Ising ring of five spins with a mode that reaches three spins

With Pauli matrices X, Y, Z, and no cut-off on the quanta, whose energy is the unit,
H = h + a†a + gV(a + a†), g = 0.8,
h = 0.25(Z₁ + Z₂ + Z₃ + Z₄ + Z₅) + 0.25(Z₁Z₂ + Z₁Z₅ + Z₂Z₃ + Z₃Z₄ + Z₄Z₅),
V = X₁ + X₂ + X₅.
Enclose the lowest energy E.

Bounds, which may include a small safety margin, are rounded outwards (lower ones down, upper ones up). Gaps come from the printed numbers.

h has the lowest level −1.000. With |A|² = A†A, dropping |a + gV|² leaves h − 0.64V² ≥ −6.133, where
V² = 3 + 2(X₁X₂ + X₁X₅ + X₂X₅).
The bound ignores the commutators
C = [h, V] = 0.5i(Y₁ + Y₂ + Y₅) + 0.5i(Y₁Z₂ + Z₁Y₂ + Y₁Z₅ + Z₁Y₅ + Y₂Z₃ + Z₄Y₅),
D = [V, C] = −Z₁ − Z₂ − Z₅ + 2(Y₁Y₂ − Z₁Z₂ + Y₁Y₅ − Z₁Z₅) − Z₂Z₃ − Z₄Z₅,
C†C = 2.25 + Z₁ + 0.5(Z₂ + Z₃ + Z₄ + Z₅) + 0.5(X₁X₂ + Y₁Y₂ + Z₁Z₃ + Z₁Z₄ + X₁X₅ + Y₁Y₅ + Z₂Z₅) + Y₂Y₅ + 0.5(Y₁Y₂Z₃ + Y₁Y₂Z₅ + Y₁Z₂Y₅ + Y₁Z₄Y₅ + Y₂Z₃Y₅ + Y₂Z₄Y₅) + Z₁Y₂Y₅ + 0.5(Y₁Y₂Z₃Z₅ + Z₁Y₂Z₃Y₅ + Y₁Z₂Z₄Y₅ + Z₁Y₂Z₄Y₅ + Y₂Z₃Z₄Y₅).

Eigenstates have ⟨[H, Va]⟩ = ⟨(C − V)a − gV²⟩ = 0. Adding cg times this and its adjoint turns the square into |a + g(1 − c)V − gcC|², and leaves h − g²[(1 + c²)V² − c(1 − c)D + c²C†C]. Its lowest level, a lower bound on E for any c, is at least −6.112 at c = 0.02, −6.105 at 0.03, −6.097 at 0.05, −6.132 at 0.1 and −6.251 at 0.15 (near the best of eleven values tried, 20 ms in all). For c = 0.05 the operator is
h − 0.6416V² + 0.0304D − 0.0016C†C = −1.9284 + 0.218Z₁ + 0.2188(Z₂ + Z₅) + 0.2492(Z₃ + Z₄) − 1.284(X₁X₂ + X₁X₅) + 0.06(Y₁Y₂ + Y₁Y₅) + 0.1892(Z₁Z₂ + Z₁Z₅) − 0.0008(Z₁Z₃ + Z₁Z₄ + Z₂Z₅) + 0.2196(Z₂Z₃ + Z₄Z₅) − 1.2832X₂X₅ − 0.0016Y₂Y₅ + 0.25Z₃Z₄ − 0.0008(Y₁Y₂Z₃ + Y₁Y₂Z₅ + Y₁Z₂Y₅ + Y₁Z₄Y₅ + Y₂Z₃Y₅ + Y₂Z₄Y₅) − 0.0016Z₁Y₂Y₅ − 0.0008(Y₁Y₂Z₃Z₅ + Z₁Y₂Z₃Y₅ + Y₁Z₂Z₄Y₅ + Z₁Y₂Z₄Y₅ + Y₂Z₃Z₄Y₅).

The adiabatic bound works with the coordinate q = (a + a†)/2 instead. The zero-point energy of an oscillator of frequency κ gives a†a ≥ (1 − κ²)q² − (1 − κ)/2, and what is left can be minimized at each q. The lowest level of h + 1.6qV is concave in q, so it lies above its chords, and its slope is at most 4.8 in size. At q = 0, ±0.4, …, ±2.8 it is at least −1.001, −2.389, −4.217, −6.099, −7.999, −9.906, −11.817, −13.731. With κ = 0.05 the worst piece is −0.351 − 4.7775q + 0.9975q² − 0.475, at q ≈ 2.395, so E ≥ −6.547. A finer and wider grid gives −6.547 at κ = 0.05, and a coherent state at q = 2.4 gives E ≤ −6.056.

Ritz gives −2.428 with 1 quantum, −3.486 with 2, −4.774 with 4, −5.804 with 8 and −6.05785 with 16. From below, E ≥ x if every 32×32 pivot Fₙ = h + n − x − (n + 1)g²VFₙ₊₁⁻¹V is positive, where a completed square shows Fₙ ≥ n/2 for large n. With that and Ritz at 45 quanta, E is in [−6.0585948, −6.0585947] (0.1 s). Relative to the shift from h's level (≈ 5.06) the gaps are 1.5% (square), 0.76% (commutator) and 9.7% (adiabatic).

uncertified means | h | V² | D | C†C
lowest level at c = 0 | −0.48 | 8.83 | 1.98 | 1.17
at c = 0.05 | −0.43 | 8.90 | 1.45 | 1.14
Ritz state, with ⟨a†a⟩ ≈ 5.7 | −0.34 | 8.95 | 0.57 | 3.15

As g varies, with the lower bounds on the left:
g | square | commutator (c) | adiabatic (κ) | E | coherent state
0.2 | −1.219 | −1.194 (0.2) | −1.334 (0.55) | [−1.149, −1.148] | −1.027
0.4 | −2.050 | −1.990 (0.15) | −2.309 (0.2) | [−1.890, −1.889] | −1.853
0.6 | −3.692 | −3.640 (0.1) | −4.053 (0.1) | [−3.576, −3.575] | −3.569
0.8 | −6.133 | −6.097 (0.05) | −6.547 (0.05) | [−6.059, −6.058] | −6.056
1.2 | −13.268 | −13.249 (0.03) | −13.732 (0) | [−13.232, −13.231] | −13.221
1.6 | −23.323 | −23.313 (0.02) | −23.803 (0) | [−23.303, −23.302] | −23.299